Casimir bounds for Fe₁₄ as a 14-site fragment of the honeycomb lattice

All 14 sites are Fe³⁺ (s = 5/2). H = Σ J Sᵢ·Sⱼ over 14 bonds (model values, cm⁻¹):
J = 20 on 1–3, 2–6, 4–5, 4–8, 5–9, 7–8, 8–11, 9–10, 9–12, 11–12, 11–13, 12–14
J = 10 on 3–7, 6–10
Bound E₀, the lowest of its 7.8×10¹⁰ energies, by splitting H into solvable pieces.

Bounds, including those in the coupled state's steps, are rounded outwards (lower ones down, upper ones up). Gaps, the slack and its shares come from the printed numbers.

If H is a sum of pieces, E₀ is at least the sum of their lowest eigenvalues. S(A) sums the spins on the sites A, so S(A)² = Σ s(s+1) + 2Σ Sᵢ·Sⱼ. Two such spins of sizes a and b, coupled to c (written a ⊗ b → c), have S(A)·S(B) = [c(c+1) − a(a+1) − b(b+1)]/2. Images are under (1 2)(3 6)(4 5)(7 10)(8 9)(11 12)(13 14).

Minimizing each bond, E₀ ≥ −12×20×(5/2)×(5/2 + 1) − 2×10×(5/2)×(5/2 + 1) = −2275. That would need S₈·S(4,7,11) = −3×8.75 = −26.25, below its minimum −21.25.

A star is a site with some of its neighbours. A linear program shares the couplings among stars:
  10 S₁₁·S(8,12,13) ≥ −10×(5/2)×(15/2 + 1) = −212.5; likewise S₁₂·S(9,11,14)
  10 S₃·S(1,7) ≥ −10×(5/2)×(5 + 1) = −150; likewise S₆·S(2,10)
  20 S₈·S(4,7) ≥ −20×(5/2)×(5 + 1) = −300; likewise S₉·S(5,10)
  10 S₁₁·S(8,13) ≥ −10×(5/2)×(5 + 1) = −150; likewise S₁₂·S(9,14)
  10 S₁·S₃ ≥ −10×(5/2)×(5/2 + 1) = −87.5; likewise S₂·S₆
  20 S₄·S₅ ≥ −20×(5/2)×(5/2 + 1) = −175
Pairs in several pieces get their full J: 2×10 = 20 on 1–3, 8–11, 11–12, 11–13 (and pairs equivalent by symmetry). So E₀ ≥ −2×212.5 − 2×150 − 2×300 − 2×150 − 2×87.5 − 175 = −1975.

Any state's mean energy bounds E₀ from above. A collinear state with 2, 3, 5, 8, 10, 12, 13 down satisfies every bond and gives −12×125 − 2×62.5 = −1625. In a coupled state Sᵢ acts as gᵢS(A) (projection theorem), with g = 1 at first. Joining A to B adds the energy K times the product S(A)·S(B), where K = Σ J gᵢgⱼ over the bonds between them:
  Align S(1,7) to 5: g = 1/2.
  Align S(2,10) to 5: g = 1/2.
  Align S(4,11) to 5: g = 1/2.
  Align S(5,12) to 5: g = 1/2.
  S(2,10) with S₆, 5 ⊗ 5/2 → 5/2: product (8.75 − 30 − 8.75)/2 = −15, K = 20×(1/2) + 10×(1/2) = 15, energy −225; g scales by (30 − 15)/8.75 = 12/7 and −5/7.
  S(2,6,10) with S(5,12), 5/2 ⊗ 5 → 15/2: product (63.75 − 8.75 − 30)/2 = 12.5, K = 0, energy 0; g scales by (8.75 + 12.5)/63.75 = 1/3 and 2/3.
  S(2,5,6,10,12) with S₉, 15/2 ⊗ 5/2 → 5: product (30 − 63.75 − 8.75)/2 = −21.25, K = 2×20×(1/3) + 20×(2/7) = 400/21, energy −8500/21; g scales by (63.75 − 21.25)/30 = 17/12 and −5/12.
  S(2,5,6,9,10,12) with S₁₃, 5 ⊗ 5/2 → 15/2: product (63.75 − 30 − 8.75)/2 = 12.5, K = 0, energy 0; g scales by (30 + 12.5)/63.75 = 2/3 and 1/3.
  S(2,5,6,9,10,12,13) with S₁₄, 15/2 ⊗ 5/2 → 5: product (30 − 63.75 − 8.75)/2 = −21.25, K = 20×(17/54) = 170/27, energy −7225/54; g scales by (63.75 − 21.25)/30 = 17/12 and −5/12.
  S(2,5,6,9,10,12,13,14) with S₈, 5 ⊗ 5/2 → 15/2: product (63.75 − 30 − 8.75)/2 = 12.5, K = 0, energy 0; g scales by (30 + 12.5)/63.75 = 2/3 and 1/3.
  S(2,5,6,8,9,10,12,13,14) with S(4,11), 15/2 ⊗ 5 → 5/2: product (8.75 − 63.75 − 30)/2 = −42.5, K = 2×20×(289/972)×(1/2) + 2×20×(1/3)×(1/2) + 20×(17/54)×(1/2) = 3830/243, energy < −669.85; g scales by (63.75 − 42.5)/8.75 = 17/7 and −10/7.
  S(1,7) with S₃, 5 ⊗ 5/2 → 5/2: product (8.75 − 30 − 8.75)/2 = −15, K = 20×(1/2) + 10×(1/2) = 15, energy −225; g scales by (30 − 15)/8.75 = 12/7 and −5/7.
  S(1,3,7) with S(2,4,5,6,8…14), 5/2 ⊗ 5/2 → 0: product (0 − 8.75 − 8.75)/2 = −8.75, K = 20×(17/21)×(6/7) = 680/49, energy −850/7.
So E₀ ≤ −2×225 − 8500/21 − 7225/54 − 669.85 − 850/7 < −1779.8, with S = 0.

method | certified E₀ | relative gap to −1851.5
14 bonds | ≥ −2275.0 | 23%
+ 22 stars | ≥ −1975.0 | 6.7%
+ mixtures of S(A)², S(B)², S(A)·S(B) on pairs, ≤ 6 connected sites, stars or bicliques (0.5 s) | ≥ −1975.0 | 6.7%
SDP, ⟨O†O⟩ ≥ 0 for O linear in the spins (49 moments, <0.1 s) | ≥ −2275.1 | 23%
SDP, O quadratic (2177 moments, 7 s) | ≥ −1855.8 | 0.23%
collinear | ≤ −1625.0 | 12%
coupled | ≤ −1779.8 | 3.9%
matrix-product state (80 multiplets kept, S = 0, 2 s) | ≤ −1851.5 | 0

Uncertified ⟨Sᵢ·Sⱼ⟩, averaged over images, in the matrix-product state (coupled state in brackets): −8.11 (−7.50) on 1–3, −6.29 (−7.50) on 3–7, −7.40 (−6.32) on 4–5, −6.87 (−7.08) on 4–8, −7.17 (−6.07) on 7–8, −6.55 (−7.08) on 8–11, −6.56 (−6.32) on 11–12, −7.46 (−6.69) on 11–13. The last split's slack, −1851.5 + 1975 = 123.5, divides among its pieces by how far their means in that state (from unrounded correlations) exceed their minima:
piece | mean | minimum | share with images
20 S₈·S(4,7) | −280.8 | −300 | 31%
20 S₄·S₅ | −148 | −175 | 22%
10 S₁₁·S(8,13) | −140.1 | −150 | 16%
10 S₁₁·S(8,12,13) | −205.7 | −212.5 | 11%
10 S₁·S₃ | −81.1 | −87.5 | 10%
10 S₃·S(1,7) | −144.0 | −150 | 10%